Where are the electrons of Sb⁴¹⁺?

Sb⁴¹⁺ (neon-like antimony) has 10 electrons and a fixed nucleus, with H = Σᵢ(−½∇ᵢ² − 51/rᵢ) + W (continuum, nonrelativistic, atomic units), where W sums 1/rᵢⱼ over 45 pairs. Let n count the electrons within R of the nucleus. Bound ⟨n⟩ in an exact ground state, of energy E, for R = 0.042, 0.11 and 0.17 bohr.

Bounds are rounded outwards (lower ones down, upper ones up). The gap and percentages come from the printed numbers.

The Hartree–Fock determinant 1s² 2s² 2p⁶ ¹S gives E ≤ −4770.2. So for any number t, a lower bound L on H + tn gives, in the ground state, t⟨n⟩ ≥ L − E ≥ L + 4770.2. Smearing the 10 electrons to Gaussians of width s lowers their repulsion, and their difference from a screening charge (charges q shaped like exp(−r²/a²)) has a positive Coulomb energy. Dropping that square gives Onsager's inequality W ≥ Σᵢu(rᵢ) − D, with u(r) = maxₛ[Σq erf(r/√(a² + s²))/r − 1/(√(2π)s)] and D = ΣΣqq′/√(π(a² + a′²)). That leaves independent electrons, whose lowest levels we add up. At t = 0, (q, a) = (1.47, 0.028), (3.65, 0.072), (4.84, 0.13) gives D ≤ 449.38 (the unrounded sum of self-energies near 30.8, 73.8, 71.9 and cross terms near 78.4, 60.4, 134). At a few radii, with one term for each Gaussian and the smeared electron's self-energy last, adding the terms as rounded:

r | best s | u(r) | screened charge 51 − ru
0.02 | 0.022 | 42 + 53 + 41 − 18 = 118 | 48.6
0.05 | 0.031 | 26.7 + 46.2 + 39.0 − 12.9 = 99.0 | 46.1
0.1 | 0.050 | 14.5 + 32.6 + 33.4 − 8.0 = 72.5 | 43.8
0.2 | 0.096 | 7.3 + 17.9 + 22.3 − 4.2 = 43.3 | 42.3

Lower bounds on the filled levels of −½∇² − 51/r + u are 1s² −1188.38, 2s² −257.47, 2p⁶ −249.93, so E ≥ −4391.28 − 449.38 ≥ −4840.7. That gap, 70.5 or 1.5% of the upper bound's size, gets divided by t, so t can't be small, while a large t distorts the atom.

The term tn is a barrier of radius R for t > 0, which bounds the count from below, and a well for t < 0, which bounds it from above. The screening is refitted each time. The table has the best t of a round series, and, if that gives information, a smaller and a larger one.

R | t | L | count
0.042 | 200 | −4453.8 | ≥ 1.58
0.042 | 500 | −3928.2 | ≥ 1.68
0.042 | 1000 | −3228.8 | ≥ 1.54
0.042 | −150 | −5151.8 | ≤ 2.55
0.042 | −300 | −5482.8 | ≤ 2.38
0.042 | −700 | −6494.2 | ≤ 2.47
0.11 | 50 | −4537.1 | ≥ 4.66
0.11 | 100 | −4266.7 | ≥ 5.03
0.11 | 200 | −3825.2 | ≥ 4.72
0.11 | −70 | −5315.8 | ≤ 7.80
0.11 | −150 | −5914.4 | ≤ 7.63
0.11 | −300 | −7143.9 | ≤ 7.92
0.17 | 50 | −4398.7 | ≥ 7.43
0.17 | 100 | −3988.5 | ≥ 7.81
0.17 | 200 | −3369.3 | ≥ 7.00
0.17 | −150 | −6247.0 | ≤ 9.85
0.17 | −300 | −7698.6 | ≤ 9.77
0.17 | −700 | −11633.5 | ≤ 9.81

For the barrier of height 100 and radius 0.11, (q, a) = (1.59, 0.03), (3.6, 0.086), (4.81, 0.16) gives D ≤ 382.92 and, per electron, the lower bounds 1s² −1101.53, 2s² −226.86, 2p⁶ −204.49, so H + tn ≥ −3883.72 − 382.92 ≥ −4266.7. Hence ⟨n⟩ ≥ (−4266.7 + 4770.2)/100 ≥ 5.03. Keeping the screening of t = 0 would give only 4.98.

For the well of depth 150 and radius 0.11, (q, a) = (1.28, 0.026), (4.06, 0.062), (4.67, 0.11) gives D ≤ 526.63 and, per electron, the lower bounds 1s² −1324.18, 2p⁶ −347.25, 2s² −327.91, so H + tn ≥ −5387.68 − 526.63 ≥ −5914.4. Hence ⟨n⟩ ≤ (−5914.4 + 4770.2)/(−150) ≤ 7.63. Keeping the screening of t = 0 would give only 7.67.

Taking the best rows, and that the count lies between 0 and 10:

R | subshells with ⟨r⟩ < R | determinant's count | certified count | enclosed charge 51 − ⟨n⟩
0.042 | 1s | 1.99 | 1.68 to 2.38 | 48.62 to 49.32
0.11 | 1s 2p | 6.31 | 5.03 to 7.63 | 43.37 to 45.97
0.17 | 1s 2s 2p | 9.00 | 7.81 to 9.77 | 41.23 to 43.19

The intervals span 35%, 41% and 22% of the determinant's counts. On average at most 2.19 electrons lie beyond 0.17 bohr, and at least 0.23 do.